Lower bounds from smaller clusters, for charges (+5, −2, −1, −2) of masses (5, 5, 1, 1)

Four point charges move in continuous three-dimensional space, with H = Σ pᵢ²/2mᵢ + Σᵢ<ⱼ qᵢqⱼ/rᵢⱼ and ħ = 1. Particles 1 to 4 have charges +5, −2, −1, −2 and masses 5, 5, 1, 1. E is the bottom of the spectrum, at zero total momentum. Labels such as 12 name groups of particles. Bound E by splitting H.

Bounds are rounded outwards (lower ones down, upper ones up). Gaps, and percentages of them, come from the printed numbers.

If H is split into pieces, E is at least the sum of their ground energies. An attraction −g/r with kinetic energy νk²/2, where the momentum k is conjugate to the separation, has the ground energy −g²/(2ν). An isolated pair has ν = 1/mᵢ + 1/mⱼ:
attracting pairs | g | ν | energy alone
12 | 10 | 0.4 | −125
13 | 5 | 1.2 | −10.42
14 | 10 | 1.2 | −125/3

Drop the repulsions (23, 24, 34) and divide each particle's kinetic energy equally among its attractions. Rounded down, the pairs get ν₁₂ = 4/15; ν₁₃ = ν₁₄ = 16/15, so E ≥ −½[100/(4/15) + 25/(16/15) + 100/(16/15)] ≥ −246.10. Better, particle 1 gives all to 12. Then ν₁₂ = 0.4; ν₁₃ = ν₁₄ = 1, and E ≥ −½[100/0.4 + 25/1 + 100/1] = −187.50.

At zero total momentum p₁ can be eliminated, and any combination Σcₙpₙ with cⱼ − cᵢ = 1 (and c₁ = 0) is conjugate to the separation of i and j. A semidefinite program picks
k₁₂ = p₂ + 0.451p₃ + 0.373p₄, ν₁₂ = 0.396
k₁₃ = 0.014p₂ + p₃ + 0.025p₄, ν₁₃ = 1.108
k₁₄ = 0.045p₂ + 0.093p₃ + p₄, ν₁₄ = 1.142
To three decimals, Σνk² is 0.399p₂² + 1.198p₃² + 1.198p₄² + 0.398p₂·p₃ + 0.399p₂·p₄ + 0.401p₃·p₄, and twice the kinetic energy is 0.4p₂² + 1.2p₃² + 1.2p₄² + 0.4p₂·p₃ + 0.4p₂·p₄ + 0.4p₃·p₄. Unrounded, the latter minus the former is positive semidefinite. So E ≥ −½[100/0.396 + 25/1.108 + 100/1.142] ≥ −181.33.

A triple can also keep part of a repulsion. Each takes a positive part of the kinetic form, which fixes its three ν (rounded here, with their shares of the isolated values; the rest of each is spent in triples that lack that pair). Its energy is at least inf (hφ)/φ for its Hamiltonian h and any φ > 0 (Barta). Here log φ is a polynomial of 255 terms in compactified distances, and Bernstein expansions verify the infimum. With optimized shares:
123: potential −0.9/r₁₂ − 2.15/r₁₃ + 2/r₂₃, with ν₁₂ = 0.03595 (9.0%), ν₁₃ = 0.20433 (17%), ν₂₃ = 0.20090 (17%). Its pair 13 alone would have −11.31, and the triple is above −11.408.
124: potential −9.1/r₁₂ − 8.5/r₁₄ + 4/r₂₄, with ν₁₂ = 0.3640 (91%), ν₁₄ = 0.9492 (79%), ν₂₄ = 0.9408 (78%). Its pair 12 alone would have −113.8, and the triple is above −126.603.
134: potential −2.85/r₁₃ − 1.5/r₁₄ + 2/r₃₄, with ν₁₃ = 0.9095 (76%), ν₁₄ = 0.2481 (21%), ν₃₄ = 0.9156 (46%). Its pair 14 alone would have −4.534, and the triple is above −5.154.
So E ≥ −11.408 − 126.603 − 5.154 ≥ −143.17.

From above, 200 correlated Gaussians give E ≤ −142.61, in ball arithmetic. Relative to that energy:
pieces | E ≥ | gap | seconds
pairs, equal shares | −246.10 | 73% | –
pairs, tuned shares | −187.50 | 31% | –
pairs, mixed momenta | −181.33 | 27% | 0.03
triples | −143.17 | 0.39% | 45
Thus −143.17 ≤ E ≤ −142.61, from the row for triples. Triples close 99% of the gap that pairs leave.

The rest is uncertified. The triples' own trial energies add up to −142.72, so up to about 80% of their gap comes from bounding them, and the rest from the splitting. With the repulsions dropped, the best triples would give about −180. In the Gaussian state the repulsion is 2.48 (23), 21.2 (24) and 2.24 (34), or 67% of the pairs' gap of 38.72. Each triple's mean in that state exceeds its bound. The last column is the loss, relative to |E|, of the best splitting without that triple and its copies.
triple | mean | excess, over all copies | loss without it
123 | −11.290 | 0.118 | 3.5%
124 | −126.274 | 0.329 | 19%
134 | −5.050 | 0.104 | 2.5%

The relaxations' optimal ⟨1/r⟩, beside the Gaussian state's:
pairs | coupling | pairs' optimum | triples' optimum | Gaussians
12 | −10 | 25.3 | 25 | 24.8
13 | −5 | 4.51 | 1.4 | 1.25
14 | −10 | 8.76 | 5.7 | 5.67
23 | +2 | dropped | 1.4 | 1.24
24 | +4 | dropped | 5.3 | 5.31
34 | +2 | dropped | 1.2 | 1.12